Exactly solvable pieces for the mixed-spin (5/2, 1/2) Heisenberg model on the dice lattice

Spins 5/2 (A sites) and 1/2 (B sites) sit on the infinite dice lattice (the dual of the tiling 3.6.3.6). Its 2D cell has three sites (A, B1, B2), and B1(1,0) is B1 shifted by (1,0) cells. Each cell's six bonds are equivalent, with J = 1: A–B1, A–B1(1,0), A–B1(0,1), A–B2, A–B2(−1,0), A–B2(0,−1).
H = Σ J Sᵢ·Sⱼ counts each bond once, with ħ = 1. Bound the ground-state energy per site, e.

Decimal bounds are rounded outwards (lower ones down, upper ones up). Gaps and percentages come from the printed numbers.

Let c be the mean of ⟨S·S⟩ over the bonds. There are 2 bonds per site, so e = 2c. An operator inequality on a small piece, averaged over its symmetry copies, constrains c in any state. Minimizing e under such constraints gives a lower bound. A piece's sites are numbered as listed, and a sum of spins shares its letter with its quantum number.

Single bonds allow −7/4 ≤ c ≤ 5/4 for spins 1/2 and 5/2, so e ≥ −7/2, with the optimum c = −7/4.

Stars.
(a) On the three-arm star {B1, A, A(−1,0), A(0,−1)}, K = S₂+S₃+S₄ and T = S₁+K give S₁·K = (1/2)T(T+1) − (1/2)K(K+1) − 3/8, with minimum −17/4 at (K, T) = (15/2, 7) (next −15/4 at (13/2, 6), then −13/4 at (11/2, 5)). Its three bonds give 3c ≥ −17/4, which the last optimum's −21/4 violates.
By (a), e = (2/3)(3c) ≥ −17/6, now at c = −17/12.

Complete multipartite pieces.
(b) On the square {B2, B1(1,0), A, A(1,0)} (opposite corners first), K = S₁+S₂, L = S₃+S₄ and T = K+L give K·L = (1/2)T(T+1) − (1/2)L(L+1) − (1/2)K(K+1), with minimum −6 at (K, L, T) = (1, 5, 4) (next −5 at (1, 4, 3)). Its four bonds give 4c ≥ −6, which the last optimum's −17/3 satisfies.
They gain nothing, as c = −17/12 still satisfies the one inequality kept for these pieces.

Trial states give upper bounds.
Put B1 and B2 down and A up in every cell. Then 6 of 6 bonds are antiparallel, so c = −5/4 and e ≤ −5/2 = −2.5.
On each antiparallel bond, with i up and j down, now apply exp(−2iθ SˣᵢSʸⱼ), and write s = sin θ, u = cos θ. These gates commute, and a partner of spin S shortens a site's mean spin by u^(2S). Summing 2S over a site's partners gives m = 6 (A) and 15 (B1, B2). With g = uᵐ⁻¹, a gated bond's ⟨S·S⟩ is multiplied by gᵢgⱼ + s(gᵢ + gⱼ):
  c = −(5/4)u¹⁹ − (5/4)su⁵ − (5/4)su¹⁴
At s = 0.1, c ≈ −1.37458 and e ≤ −2.7491.

Each row keeps the pieces above it, except in the last column. Gaps run from the exact fractions above to the −2.7491 of the gated state, relative to its magnitude.
pieces added | inequalities kept for these pieces (the strongest for each left side) | e ≥ | gap | e ≥ from these and single bonds
single bonds | 2 | −3.5000 | 27% | −3.5000
stars | 1 | −2.8334 | 3.1% | −2.8334
complete multipartite pieces | 1 | −2.8334 | 3.1% | −3.0000
The last column also rests on:
  for complete multipartite pieces, e = (1/2)(4c) ≥ −3

So −2.8334 ≤ e ≤ −2.7491.